Frustrated array of π junctions on the maple-leaf lattice: moment bootstrap

On the infinite maple-leaf lattice (the 3.3.3.3.6 tiling, whose bonds form disjoint hexagons, disjoint triangles and dimers), each site has a phase θ and an integer charge n = −i∂/∂θ. A site has 2 hexagon bonds, 2 triangle bonds and 1 dimer bond. With θ_ij = θ_i − θ_j,
H = ½ Σ n_i² + ¼ Σ_hexagon cos θ_ij + ¼ Σ_triangle cos θ_ij + (1/16) Σ_dimer cos θ_ij.
Bound the ground-state energy per site, e.

Bounds and proved ranges are rounded outwards (lower ends down, upper ends up). Gaps come from the rounded bounds.

A first lower bound is an uncertainty relation. Let C + iS = −¼ Σ_hexagon exp i(θ − θ_j) − ¼ Σ_triangle exp i(θ − θ_j) − (1/16) exp i(θ − θ_dimer) around a site, so that C² + S² ≤ 289/256. For A = n − i(0.6)S, A†A ≥ 0 reads n² ≥ 0.6C − 0.36S². A site's energy is at least ½n² − ½C ≥ 0.18C² − 0.2C − 2601/12800, so e ≥ −0.259.

Trial states give the upper bounds −0.0125 from a mean-field product with |⟨exp iθ⟩| = 0.43 to 0.57; −0.0288 from a product of clusters of 4 sites.

The bootstrap works with the moments of a large periodic lattice's ground state, which stays a ground state when averaged over the space group, complex conjugation, the global phase and (θ, n) → (−θ, −n). Let 1 be a neighbour of site 0 across a hexagon bond, 2 be a neighbour across a triangle bond and 3 be a neighbour across a dimer bond, with a prime for another such neighbour, and average over the choices. Products are Weyl-ordered. Then
e = ½⟨n²⟩ + ¼⟨cos(θ₀ − θ₁)⟩ + ¼⟨cos(θ₀ − θ₂)⟩ + (1/32)⟨cos(θ₀ − θ₃)⟩.
Minimizing this under constraints that the ground state obeys gives a lower bound. For any operators O, the matrix ⟨O†O′⟩ is positive (positivity), and ⟨[H, O]⟩ = 0 (stationarity). As no O can lower the energy, the matrix G(O, O′) = ½⟨O†[H, O′] + O′†[H, O]⟩ is positive too (stability). For example,
⟨[H, n₀ exp i(θ₀ − θ₁)]⟩ = 1/8 + (1/8)⟨cos(θ₁ − θ₁′)⟩ + ¼⟨cos(θ₁ − θ₂)⟩ + (1/32)⟨cos(θ₁ − θ₃)⟩ − ⟨n₀n₁ cos(θ₀ − θ₁)⟩ + ⟨n₀² cos(θ₀ − θ₁)⟩ − (1/8)⟨cos(2θ₀ − 2θ₁)⟩ − (1/8)⟨cos(2θ₀ − θ₁ − θ₁′)⟩ − ¼⟨cos(2θ₀ − θ₁ − θ₂)⟩ − (1/32)⟨cos(2θ₀ − θ₁ − θ₃)⟩ = 0
⟨[H, n₀ exp i(θ₀ − θ₂)]⟩ = 1/8 + ¼⟨cos(θ₁ − θ₂)⟩ + (1/8)⟨cos(θ₂ − θ₂′)⟩ + (1/32)⟨cos(θ₂ − θ₃)⟩ − ⟨n₀n₂ cos(θ₀ − θ₂)⟩ + ⟨n₀² cos(θ₀ − θ₂)⟩ − (1/8)⟨cos(2θ₀ − 2θ₂)⟩ − ¼⟨cos(2θ₀ − θ₁ − θ₂)⟩ − (1/8)⟨cos(2θ₀ − θ₂ − θ₂′)⟩ − (1/32)⟨cos(2θ₀ − θ₂ − θ₃)⟩ = 0
G(n, n) = −¼⟨cos(θ₀ − θ₁)⟩ − ¼⟨cos(θ₀ − θ₂)⟩ − (1/32)⟨cos(θ₀ − θ₃)⟩
G(exp(iθ), exp(iθ)) = 1/2
G(n exp(iθ), n exp(iθ)) = 1/8 + (3/2)⟨n²⟩ − ¼⟨cos(θ₀ − θ₁)⟩ − ¼⟨cos(θ₀ − θ₂)⟩ − (1/32)⟨cos(θ₀ − θ₃)⟩
G(exp(iθ), n exp(iθ)) = 1/4 + ⟨n²⟩

The first rung is positivity for the operators 1, n₀, and n_j and exp ±iθ_0j for the 5 neighbours j of site 0. Later rungs add stationarity and stability, which grow with the moments in use, and these groups of operators (not counting any that the first rung has):
phases (30 operators): exp iθ within three steps
far (41 operators): n and exp iθ_ij on bonds with an end within one step
two-step (38 operators): exp iθ_ik for two-step paths ijk that contain site 0
doubles (10 operators): exp 2iθ_ij on bonds at site 0
kicks (32 operators): exp iθ_i times 1, n_i, n_j or exp iθ_ij on the same bonds
currents (20 operators): n_i exp ±iθ_ij there
Each dual certificate is checked in interval arithmetic. Its residual is controlled by a priori bounds from ⟨n²⟩ ≤ 1.1, which holds because e is at most the energy of n = 0.

Each row keeps the earlier constraints. Where there was a choice, the first column shows the gap that each candidate would leave, and the best was taken. Gaps to −0.0288 are relative to the best trial state's gain over the state n = 0, which is 0.0288.
gap if added | added | moments | largest matrix | e ≥ | gap | seconds (other candidates excluded)
– | first rung | 30 | 17 | −0.1255 | 336% | 0.02
phases 336%, far 319%, two-step 275%, doubles 291%, kicks 209%, currents 209%, stationarity 336%, stability 336% | kicks | 137 | 32 | −0.0889 | 209% | 0.04
phases 190%, far 207%, two-step 206%, doubles 209%, currents 208%, stationarity 203%, stability 208% | phases | 326 | 56 | −0.0835 | 190% | 0.1
far 190%, two-step 190%, doubles 190%, currents 190%, stationarity 184%, stability 189% | stationarity | 326 | 56 | −0.0819 | 184% | 0.1
far 183%, two-step 183%, doubles 184%, currents 183%, stability 181% | stability | 1781 | 56 | −0.0810 | 181% | 5
far 180%, two-step 180%, doubles 177%, currents 166% | currents | 1781 | 56 | −0.0767 | 166% | 5
far 159%, two-step 151%, doubles 165% | two-step | 2354 | 75 | −0.0724 | 151% | 10
far 149%, doubles 150% | far | 2722 | 108 | −0.0717 | 149% | 16
– | doubles | 3218 | 118 | −0.0713 | 148% | 25
The last rung has 418 stationarity equations. Its gap is 173% without currents, 157% without two-step, 153% without stability, 153% without stationarity, 150% without far, 149% without kicks, 149% without phases and 149% without doubles.

Some optimal moments of the first and last rungs follow. They are uncertified, and quantities at an optimum use their unrounded values. Extremizing a moment on the last rung, with the energy held below the best trial state's, proves a range for it. A dash marks a first-rung moment that isn't in e, or a range that wasn't calculated.
moment | first rung | last rung | proved range
⟨n²⟩ | 0.13 | 0.16 | 0.05 to 0.35
⟨cos(θ₀ − θ₁)⟩ | −0.48 | −0.39 | −0.56 to −0.07
⟨cos(θ₀ − θ₂)⟩ | −0.30 | −0.23 | −0.30 to −0.02
⟨cos(θ₀ − θ₃)⟩ | 0.083 | 0.095 | –
⟨n₀n₁⟩ | – | −0.046 | –
⟨cos(2θ₀ − 2θ₁)⟩ | – | 0.039 | –
At the last optimum, G(exp(iθ), n exp(iθ))² ≤ G(exp(iθ), exp(iθ)) G(n exp(iθ), n exp(iθ)) reads 0.411² ≤ 0.500 × 0.518. In all, −0.0713 ≤ e ≤ −0.0288. Fitted to the last rung's moments, the operator A ≈ n₀ + 0.28i Σ_hexagon sin θ_0j + 0.23i Σ_triangle sin θ_0j + 0.032i Σ_dimer sin θ_0j + 0.025i Σ_hexagon sin 2θ_0j + 0.023i Σ_triangle sin 2θ_0j + 0.0079i Σ_dimer sin 2θ_0j has ⟨A†A⟩ = 0.0035 before rounding, against 0.16 for its first term alone, so its square is a nearly tight constraint.

With kicks, phases, stationarity, stability and currents added, at other Josephson couplings:
factor | e ≥ | trial state's e | ⟨n²⟩
1/4 | −0.0041 | −0.0018 | 0.006 to 0.020
1/2 | −0.018 | −0.007 | 0.019 to 0.105
2 | −0.270 | −0.173 | 0.14 to 0.58
4 | −0.77 | −0.59 | 0.37 to 0.80